Two qubits with XX coupling, and one mode with transverse coupling

With Pauli matrices X, Y, Z and an untruncated oscillator a, in units of a's quantum,
H = 0.5(Z₁ + Z₂) + 0.5X₁X₂ + a†a + 0.6(X₁ + X₂)(a + a†).
Bound the ground energy E from below, by sums of squares and by constraints on the ground state's moments.

Bounds are rounded outwards (lower ones down, upper ones up). Gaps and percentages come from the printed numbers, unless stated otherwise.

H is real and commutes with Z₁Z₂(−1)^(a†a) and the relabelling (2 → 1, 1 → 2). A Ritz state with up to 12 quanta gives E ≤ −1.4226727, which is S ≈ 0.305 below the uncoupled level at −1.118. Dropping the square A†A with A = 0.6(X₁ + X₂) + a leaves −0.72 + 0.5(Z₁ + Z₂) − 0.22X₁X₂, so E ≥ −1.7440, a gap of 1.1 S.

Any other squares A†A may be dropped too, if what remains acts on the qubits alone. Letting A combine a, a† and qubit operators of the same symmetry gives −1.4475, closing 92% of that gap. Further terms in A, the best pair first, with the runners-up in brackets:
X₁X₂a and X₁X₂a†: −1.4322, 97% closed (in their place, the pair with Z₁Z₂a would reach about −1.4401 and that with Y₁Y₂a −1.4441).
Y₁Y₂a and Y₁Y₂a†: −1.4294, 98% closed (in their place, the pair with Z₁Z₂a would reach about −1.4294 and that with (Z₁a + Z₂a) −1.4322).
(Z₁a + Z₂a) and (Z₁a† + Z₂a†): −1.4244, 99% closed (in their place, the pair with (i(X₁Y₂a + Y₁X₂a)) would reach about −1.4244 and that with Z₁Z₂a −1.4294).

Pruned and rounded, such a certificate is H = R + Σ Qᵢⱼvᵢ†vⱼ, with Q positive semidefinite and given by its lower triangle:
v = (X₁ + X₂, X₁Z₂ + Z₁X₂, i(Y₁Z₂ + Z₁Y₂), a, a†, X₁X₂a, X₁X₂a†),
Q = [0.381; 0.211, 0.161; −0.04, −0.039, 0.012; 0.227, 0.07, −0.002, 0.376; −0.112, −0.07, 0.015, −0.082, 0.039; 0.314, 0.143, −0.021, 0.063, −0.063, 0.448; 0.171, 0.143, −0.038, 0.063, −0.063, 0.082, 0.137].
Expanding reproduces H's terms with oscillators, here up to adjoints and relabelling:
X₁a: 0.227 − 0.112 + 0.314 + 0.171 = 0.6
a†a: 0.376 + 0.039 + 0.448 + 0.137 = 1
iY₁a: 0.143 − 0.143 = 0
X₁Z₂a: 0.07 − 0.07 = 0
iY₁Z₂a: 0.002 + 0.015 + 0.021 − 0.038 = 0
a²: −0.082 + 0.082 = 0
X₁X₂a²: 0.063 − 0.063 = 0
X₁X₂a†a: 2·0.063 − 2·0.063 = 0
What remains is R = −1.284 − 0.16(X₁X₂ + Z₁Z₂) − 0.162Y₁Y₂, whose lowest eigenvalue gives E ≥ −1.446. This short version closes 93% of the first gap.

Allowing every A that is linear in the oscillator is the same as minimizing ⟨H⟩ over moments of degree 2 with all ⟨A†A⟩ ≥ 0, and gives −1.4244. An eigenstate also has ⟨[H, O]⟩ = 0, which that optimum violates. Of the most violated cases, these four gain most, with shares from unrounded bounds:
[H, X₁a] = −0.6 − 0.6X₁X₂ − X₁a + iY₁a has the mean 0.0065. Imposed alone, it closes 3.3% of what is left.
[H, X₁X₂a²] = −1.2(X₁a + X₂a) − 2X₁X₂a² + i(X₁Y₂a² + Y₁X₂a²) has the mean −0.019. Imposed alone, it closes 2.3% of what is left.
[H, X₁Z₂a] = −0.6Z₂ − 0.6iX₁Y₂ − iY₂a − X₁Z₂a + iY₁Z₂a − 1.2i(X₁Y₂a² + X₁Y₂a†a) has the mean 0.0020. Imposed alone, it closes under 1% of what is left.
[H, iY₁Z₂a] = 0.6(Y₁Y₂ − Z₁Z₂) + X₁Z₂a − iY₁Z₂a + 1.2(Y₁Y₂a² + Y₁Y₂a†a − Z₁Z₂a² − Z₁Z₂a†a) has the mean 0.0065. Imposed alone, it closes under 1% of what is left.
A ground state has ⟨O†[H, O]⟩ ≥ 0 as well, since O cannot lower its energy. One case limits the fourth moment:
O = a²: ⟨1.2(X₁a†²a + X₂a†²a) + 2a†²a²⟩ ≤ 0.

In the table O runs over the products whose commutator fits the degree, and ⟨Oᵢ†[H, Oⱼ]⟩ is a positive matrix.
constraints | moments | lower bound | gap/S | time
degree 2: squares | 19 | −1.4244 | 0.0057 | 8 ms
and [H, O] | 19 | −1.4237 | 0.0034 | 10 ms
and O†[H, O] | 19 | −1.4237 | 0.0034 | 30 ms
degree 4: squares alone | 44 | −1.4244 | 0.0057 | 30 ms
and O†[H, O] for O = a² | 44 | −1.42290 | 7.5e-4 | 30 ms
and [H, O] | 44 | −1.42279 | 3.8e-4 | 20 ms
and O†[H, O] | 44 | −1.4226742* | 4.9e-6 | 90 ms
*Proved, but the solver was too inaccurate to tell whether these constraints give more.
Squares of degree 4 alone gain nothing, as their quartic terms cannot cancel. The solver's residuals are bounded with the ground state's ‖aᵏψ‖ ≤ 1.2ᵏ, which follows from taking those powers for O. Maximizing ⟨H⟩ under the last row's constraints gives E ≤ −1.4226717 with no trial state.

With ⟨H⟩ held below the Ritz bound, the sixth row encloses these moments of the equal mixture of ground states:
moment | first row's optimum (uncertified) | proved
⟨Z₁⟩ | −0.766 | [−0.7691, −0.7686]
⟨X₁X₂⟩ | 0.212 | [0.2104, 0.2114]
⟨X₁a⟩ | −0.516 | [−0.5106, −0.5098]
⟨a²⟩ | 0.619 | [0.6118, 0.6128]
⟨a†a⟩ | 0.475 | [0.4648, 0.4658]